Exactly solvable pieces for the spin-1/2 Heisenberg model on the deltoidal trihexagonal lattice with centred squares, J = (1, 1, 1, 1, 1)

Spins 1/2 sit on the infinite deltoidal trihexagonal lattice with centred squares. Its 2D cell has twelve sites (A, B1 to B3, C1, C2, D1 to D6), and B1(−1,1) is B1 shifted by (−1,1) cells. Each cell's 36 bonds form five symmetry classes:
class 1, J₁ = 1: A–B1, A–B1(−1,1), A–B2, A–B2(0,1), A–B3, A–B3(−1,0) (making a connected net)
class 2, J₂ = 1: B1–C1, B1–C2, B2–C1, B2–C2(−1,0), B3–C1(0,1), B3–C2 (making a connected net)
class 3, J₃ = 1: B1–D1, B1–D2, B1–D3, B1–D5, B2–D1, B2–D2(−1,0), B2–D4(−1,0), B2–D6(0,−1), B3–D3(0,1), B3–D4, B3–D5, B3–D6 (spokes, making a connected net)
class 4, J₄ = 1: C1–D1, C1–D3, C1–D6(0,−1), C2–D2, C2–D4, C2–D5 (spokes, making three-arm stars)
class 5, J₅ = 1: A–D1, A–D2(−1,1), A–D3(−1,1), A–D4(−1,0), A–D5, A–D6 (spokes, making six-arm stars)
H = Σ J Sᵢ·Sⱼ counts each bond once, with ħ = 1. Bound the ground-state energy per site, e.

Decimal bounds are rounded outwards (lower ones down, upper ones up). Gaps and percentages come from the printed numbers.

Let cₖ be the mean of ⟨S·S⟩ over class k. The classes have 1/2, 1/2, 1, 1/2 and 1/2 bonds per site, so e = (1/2)c₁ + (1/2)c₂ + c₃ + (1/2)c₄ + (1/2)c₅. An operator inequality on a small piece, averaged over its symmetry copies, constrains c₁, c₂, c₃, c₄ and c₅ in any state. Minimizing e under such constraints gives a lower bound. A piece's sites are numbered as listed, and a sum of spins shares its letter with its quantum number.

Single bonds allow −3/4 ≤ c₁, c₂, c₃, c₄, c₅ ≤ 1/4, so e ≥ −9/4, with the optimum c = (−3/4, −3/4, −3/4, −3/4, −3/4).

Stars.
(a) On the six-arm star {A, D1, D5, D6, D4(−1,0), D2(−1,1), D3(−1,1)}, K = S₂+…+S₇ and T = S₁+K give S₁·K = (1/2)T(T+1) − (1/2)K(K+1) − 3/8, with minimum −2 at (K, T) = (3, 5/2) (next −3/2 at (2, 3/2), then −1 at (1, 1/2)). Its six bonds of class 5 give 6c₅ ≥ −2, which the last optimum's −9/2 violates.
(b) The six-arm star {C1, B1, B2, D1, D3, B3(0,−1), D6(0,−1)} has the levels of (a). Its bonds 1–2, 1–3, 1–6 (class 2) and 1–4, 1–5, 1–7 (class 4) give 3c₂ + 3c₄ ≥ −2, which the last optimum's −9/2 violates.
(c) The six-arm star {B1, A, D1, D2, D3, D5, A(1,−1)} has the levels of (a). Its bonds 1–2, 1–7 (class 1) and 1–3, 1–4, 1–5, 1–6 (class 3) give 2c₁ + 4c₃ ≥ −2, which the last optimum's −9/2 violates.
By (a), (b) and (c), e = (1/12)(6c₅) + (1/6)(3c₂ + 3c₄) + (1/4)(2c₁ + 4c₃) ≥ −1/6 − 1/3 − 1/2 = −1, now at c = (−1/4, −1/4, −3/8, −5/12, −1/3).

Simplices.
(d) On the triangle {A, B2, D1}, T = S₁+S₂+S₃ gives S₁·S₂ + S₁·S₃ + S₂·S₃ = (1/2)T(T+1) − 9/8, with minimum −3/4 at T = 1/2 (next 3/4 at 3/2). Its bonds 1–2 (class 1), 2–3 (class 3) and 1–3 (class 5) give c₁ + c₃ + c₅ ≥ −3/4, which the last optimum's −23/24 violates.
(e) The triangle {B2, C1, D1} has the levels of (d). Its bonds 1–2 (class 2), 1–3 (class 3) and 2–3 (class 4) give c₂ + c₃ + c₄ ≥ −3/4, which the last optimum's −25/24 violates.
By (d) and (e), e = (1/2)(c₁ + c₃ + c₅) + (1/2)(c₂ + c₃ + c₄) ≥ −3/8 − 3/8 = −3/4, now at c = (−1/4, −1/4, −3/8, −1/8, −1/8).

Complete multipartite pieces gain nothing, as c = (−1/4, −1/4, −3/8, −1/8, −1/8) still satisfies all 9 inequalities kept for these pieces, which aren't listed here.

Pieces with weighted inner bonds.
(f) On the bow tie {A, B1, D5, B2, D1}, K = S₂+S₃, L = S₄+S₅, M = K+L and T = S₁+M give 2S₁·M + S₄·S₅ + S₂·S₃ = T(T+1) − M(M+1) + (1/2)L(L+1) + (1/2)K(K+1) − 9/4, with minimum −5/2 at (K, L, M, T) = (0, 1, 1, 1/2) and (1, 1, 2, 3/2) (next −3/2 at (0, 0, 0, 1/2) and (1, 1, 1, 1/2)), up to swapping like groups of sites. Its bonds 1–2, 1–4 (class 1), 2–3, 4–5 (class 3) and 1–3, 1–5 (class 5), counted with their weights, give 4c₁ + 2c₃ + 4c₅ ≥ −5/2, which the last optimum's −9/4 satisfies.
(g) The bow tie {D1, A, B2, B1, C1} has the levels of (f). Its bonds 2–3 (class 1), 4–5 (class 2), 1–3, 1–4 (class 3), 1–5 (class 4) and 1–2 (class 5), counted with their weights, give c₁ + c₂ + 4c₃ + 2c₄ + 2c₅ ≥ −5/2, which the last optimum's −5/2 just meets.
(h) On the 5-site piece {C1, D6(0,−1), B1, D1, D3}, K = S₄+S₅, L = S₃+K, M = S₂+L and T = S₁+M give 3S₁·M + S₃·K = (3/2)T(T+1) − (3/2)M(M+1) + (1/2)L(L+1) − (1/2)K(K+1) − 3/2, with minimum −4 at (K, L, M, T) = (1, 1/2, 1, 1/2) and (1, 3/2, 2, 3/2) (next −3 at (0, 1/2, 1, 1/2)). Its bonds 1–3 (class 2), 3–4, 3–5 (class 3) and 1–2, 1–4, 1–5 (class 4), counted with their weights, give 3c₂ + 2c₃ + 9c₄ ≥ −4, which the last optimum's −21/8 satisfies.
(i) On the four-triangle windmill {B1, A, D5, C1, D1, C2, D2, D3, A(1,−1)}, K = S₂+S₃, L = S₄+S₅, M = S₆+S₇, N = S₈+S₉, P = K+L+M+N and T = S₁+P give 2S₁·P + S₈·S₉ + S₆·S₇ + S₄·S₅ + S₂·S₃ = T(T+1) − P(P+1) + (1/2)N(N+1) + (1/2)M(M+1) + (1/2)L(L+1) + (1/2)K(K+1) − 15/4, with minimum −4 at (K, L, M, N, P, T) = (0, 0, 0, 1, 1, 1/2), (0, 0, 1, 1, 2, 3/2), (0, 1, 1, 1, 3, 5/2) and (1, 1, 1, 1, 4, 7/2) (next −3), up to swapping like groups of sites. Its two class-1, two class-2, four class-3, two class-4 and two class-5 bonds, counted with their weights, give 4c₁ + 4c₂ + 8c₃ + 2c₄ + 2c₅ ≥ −4, which the last optimum's −11/2 violates.
By (a), (f), (g), (h) and (i), e = (2/75)(6c₅) + (1/50)(4c₁ + 2c₃ + 4c₅) + (1/30)(c₁ + c₂ + 4c₃ + 2c₄ + 2c₅) + (2/75)(3c₂ + 2c₃ + 9c₄) + (29/300)(4c₁ + 4c₂ + 8c₃ + 2c₄ + 2c₅) ≥ −4/75 − 1/20 − 1/12 − 8/75 − 29/75 = −17/25, now at c = (−14/75, −1/30, −21/100, −29/75, −1/3).

Trial states give upper bounds.
Point the spins in a plane, with A at 0°, B1 at 120°, B2 at 120°, B3 at 120°, C1 at 0°, C2 at 0°, D1 at 240°, D2 at 240°, D3 at 240°, D4 at 240°, D5 at 240°, D6 at 240° in every cell. Then c₁ = (1/4)cos 120°, c₂ = (1/4)cos 120°, c₃ = (1/4)cos 120°, c₄ = (1/4)cos 120° and c₅ = (1/4)cos 120°, so e ≤ −3/8 = −0.375.
Put D1, D2, D3, D4, D5 and D6 down and A, B1, B2, B3, C1 and C2 up in every cell. Then 0 of 6, 0 of 6, 12 of 12, 6 of 6 and 6 of 6 bonds are antiparallel, so c = (1/4, 1/4, −1/4, −1/4, −1/4) and e ≤ −1/4 = −0.25.
On each antiparallel bond, with i up and j down, now apply exp(−2iθ SˣᵢSʸⱼ), and write s = sin θ, u = cos θ. These gates commute, and a partner of spin S shortens a site's mean spin by u^(2S). Summing 2S over a site's partners gives m = 6 (A), 4 (B1, B2, B3, D1, D2, D3, D4, D5, D6) and 3 (C1, C2). With g = uᵐ⁻¹, a gated bond's ⟨S·S⟩ is multiplied by gᵢgⱼ + s(gᵢ + gⱼ), and any other's by u^(2S) for each partner that its ends don't share:
  c₁ = (1/4)u⁶
  c₂ = (1/4)u³
  c₃ = −(1/4)u⁶ − (1/2)su³
  c₄ = −(1/4)u⁵ − (1/4)su² − (1/4)su³
  c₅ = −(1/4)u⁸ − (1/4)su³ − (1/4)su⁵
At s = 0.34, c ≈ (0.17294, 0.20793, −0.31433, −0.32976, −0.28616) and e ≤ −0.4318.
Or isolate the braced squares {A, B2, D1, D4(−1,0)}, {B1, C2, D2, D5} and {B3, C1(0,1), D6, D3(0,1)}, repeated in every cell. Rotation-averaged ground states make all other bonds vanish. On {A, B2, D1, D4(−1,0)}, K = S₃+S₄ and T = S₁+S₂+K give S₁·S₂ + S₁·K + S₂·K = (1/2)T(T+1) − (1/2)K(K+1) − 3/4, with minimum −7/4 at (K, T) = (1, 0). So e ≤ (−3 × 7/4)/12 = −7/16 = −0.4375.

Each row keeps the pieces above it, except in the last column. Gaps run from the exact fractions above to the −7/16 of the product of pieces, relative to its magnitude.
pieces added | inequalities kept for these pieces (the strongest for each left side) | e ≥ | gap | e ≥ from these and single bonds
single bonds | 10 | −2.2500 | 414% | −2.2500
stars | 37 | −1.0000 | 129% | −1.0000
simplices | 2 | −0.7500 | 71% | −0.7500
complete multipartite pieces | 9 | −0.7500 | 71% | −1.0000
pieces with weighted inner bonds | 130 | −0.6800 | 55% | −0.6806
The last column also rests on:
  2c₃ + 2c₅ ≥ −2, from equal weights on the square {A, B1, D1, D5} (opposite corners first)
  2c₃ + 2c₄ ≥ −2, from equal weights on the square {B1, C1, D1, D3} (opposite corners first)
  2c₁ + 2c₂ + 2c₃ + c₄ + c₅ ≥ −2, from equal weights on the square pyramid {D1, A, C1, B1, B2}
  3c₁ + 2c₃ + 9c₅ ≥ −4, from weights 3 (1–2, 1–3, 1–4, 1–5) and 1 (3–4, 3–5) on the 5-site piece {A, D6, B1, D1, D5}
  for complete multipartite pieces, e = (1/8)(2c₃ + 2c₅) + (1/8)(2c₃ + 2c₄) + (1/4)(2c₁ + 2c₂ + 2c₃ + c₄ + c₅) ≥ −1/4 − 1/4 − 1/2 = −1
  for pieces with weighted inner bonds, e = (1/36)(c₁ + c₂ + 4c₃ + 2c₄ + 2c₅) + (1/36)(3c₁ + 2c₃ + 9c₅) + (1/36)(3c₂ + 2c₃ + 9c₄) + (7/72)(4c₁ + 4c₂ + 8c₃ + 2c₄ + 2c₅) ≥ −5/72 − 1/9 − 1/9 − 7/18 = −49/72
Of the inequalities kept in all rows together, 165 aren't printed above, as no bound in the table needs them.

So −0.6800 ≤ e ≤ −0.4375. With e ≤ −7/16, single bonds and the lettered inequalities force c₃ ≥ −0.625; c₄ ≥ −0.533; c₅ ≥ −0.334.

Varying J₄ alone also uses:
  6c₁ + 12c₃ + 4c₅ ≥ −5, from weights 3 (1–2, 1–3, 1–4, 1–5, 1–6, 1–7) and 1 (2–3, 2–4, 5–6, 5–7) on the 7-site piece {B1, A, D1, D5, A(1,−1), D2, D3}
  6c₁ + 6c₂ + 12c₃ + 4c₅ ≥ −13/2, from weights 3 (1–2, 1–3, 1–4, 1–5, 1–6, 1–7, 1–8, 1–9) and 1 (4–5, 4–6, 7–8, 7–9) on the 9-site piece {B1, C1, C2, A, D1, D5, A(1,−1), D2, D3}
The bound is then a broken line:
J₄ | optimal c | e ≥
0 to 1/2 | (1/108, −1/4, −67/216, 1/18, −1/3) | −43/72 + (1/36)J₄
1/2 to 17/9 | (−14/75, −1/30, −21/100, −29/75, −1/3) | −73/150 − (29/150)J₄
17/9 to 2 | (−15/79, −13/474, −67/316, −92/237, −26/79) | −115/237 − (46/237)J₄